Testing the correlations of four spins 1/2

Let Cᵢⱼ = 4⟨Sᵢ·Sⱼ⟩, with ħ = 1. Does any state have these values?
  (a) C₁₂ = −1, C₁₃ = 0.4, C₁₄ = −1.6, C₂₃ = −1.6, C₂₄ = 0.4, C₃₄ = −0.6
  (b) C₁₂ = −0.5, C₁₃ = −0.1, C₁₄ = −2.2, C₂₃ = −1.9, C₂₄ = 0.3, C₃₄ = −0.8
  (c) C₁₂ = −0.2, C₁₃ = −1, C₁₄ = 0.2, C₂₃ = 0.2, C₂₄ = −1, C₃₄ = −0.2
  (d) C₁₂ = −2.3, C₁₃ = −0.7, C₁₄ = 0.2, C₂₃ = −0.1, C₂₄ = −0.6, C₃₄ = −2.1

(a) Each lies in a pair's range, [−3, 1]. The total spin S of a group fixes Σ Sᵢ·Sⱼ over its pairs at [S(S+1) − Σ s(s+1)]/2, and two groups with largest spins a ≥ b have a scalar product of at least −b(a + 1). So sums of C have floors, which the tables test on each group of sites.

For three sites, the sum over all pairs is at least 4·(3/4 − 3·(3/4))/2, at S = 1/2. The sum from each site in turn to the rest, such as C₁₂ + C₁₃, is at least 4·(−1/2)·2.
sites | all pairs ≥ −3 | each site with the rest ≥ −4
1 2 3 | −2.2 | −0.6, −2.6, −1.2
1 2 4 | −2.2 | −2.6, −0.6, −1.2
1 3 4 | −1.8 | −1.2, −0.2, −2.2
2 3 4 | −1.8 | −1.2, −2.2, −0.2

For four sites, the sum over all pairs is at least 4·(0 − 4·(3/4))/2, at S = 0. The sum from each site in turn to the rest, such as C₁₂ + C₁₃ + C₁₄, is at least 4·(−1/2)·(5/2). The three ways of splitting them into two pairs give sums such as C₁₃ + C₁₄ + C₂₃ + C₂₄, of at least 4·(−1)·2.
sites | all pairs ≥ −6 | each site with the rest ≥ −5 | two against two ≥ −8
1 2 3 4 | −4 | −2.2, −2.2, −1.8, −1.8 | −2.4, −4.8, −0.8

All pass, which alone proves nothing. They belong to the mixture of 40% (1,4)(2,3), 40% ↑₁↓₂↑₃↓₄ and 20% (1,2)↓₃↑₄, where (i,j) is a singlet and an arrow a fully polarized spin.

(b) Each lies in a pair's range, [−3, 1].

sites | all pairs ≥ −3 | each site with the rest ≥ −4
1 2 3 | −2.5 | −0.6, −2.4, −2
1 2 4 | −2.4 | −2.7, −0.2, −1.9
1 3 4 | −3.1 | −2.3, −0.9, −3
2 3 4 | −2.4 | −1.6, −2.7, −0.5

So no state has them: C₁₃ + C₁₄ + C₃₄ = −0.1 − 2.2 − 0.8 = −3.1 is 3.3% beyond its floor.

(c) Each lies in a pair's range, [−3, 1].

sites | all pairs ≥ −3 | each site with the rest ≥ −4
1 2 3 | −1 | −1.2, 0, −0.8
1 2 4 | −1 | 0, −1.2, −0.8
1 3 4 | −1 | −0.8, −1.2, 0
2 3 4 | −1 | −0.8, 0, −1.2

For four sites, the sum over all pairs is at least 4·(0 − 4·(3/4))/2, at S = 0. The sum from each site in turn to the rest, such as C₁₂ + C₁₃ + C₁₄, is at least 4·(−1/2)·(5/2). The three ways of splitting them into two pairs give sums such as C₁₃ + C₁₄ + C₂₃ + C₂₄, of at least 4·(−1)·2.
sites | all pairs ≥ −6 | each site with the rest ≥ −5 | two against two ≥ −8
1 2 3 4 | −2 | −1, −1, −1, −1 | −1.6, 0, −2.4

All pass. They belong to the mixture of 60% ↑₁↓₂↓₃↑₄ and 40% ↑₁↑₂↓₃↓₄.

(d) Each lies in a pair's range, [−3, 1].

sites | all pairs ≥ −3 | each site with the rest ≥ −4
1 2 3 | −3.1 | −3, −2.4, −0.8
1 2 4 | −2.7 | −2.1, −2.9, −0.4
1 3 4 | −2.6 | −0.5, −2.8, −1.9
2 3 4 | −2.8 | −0.7, −2.2, −2.7

So no state has them: C₁₂ + C₁₃ + C₂₃ = −2.3 − 0.7 − 0.1 = −3.1 is 3.3% beyond its floor.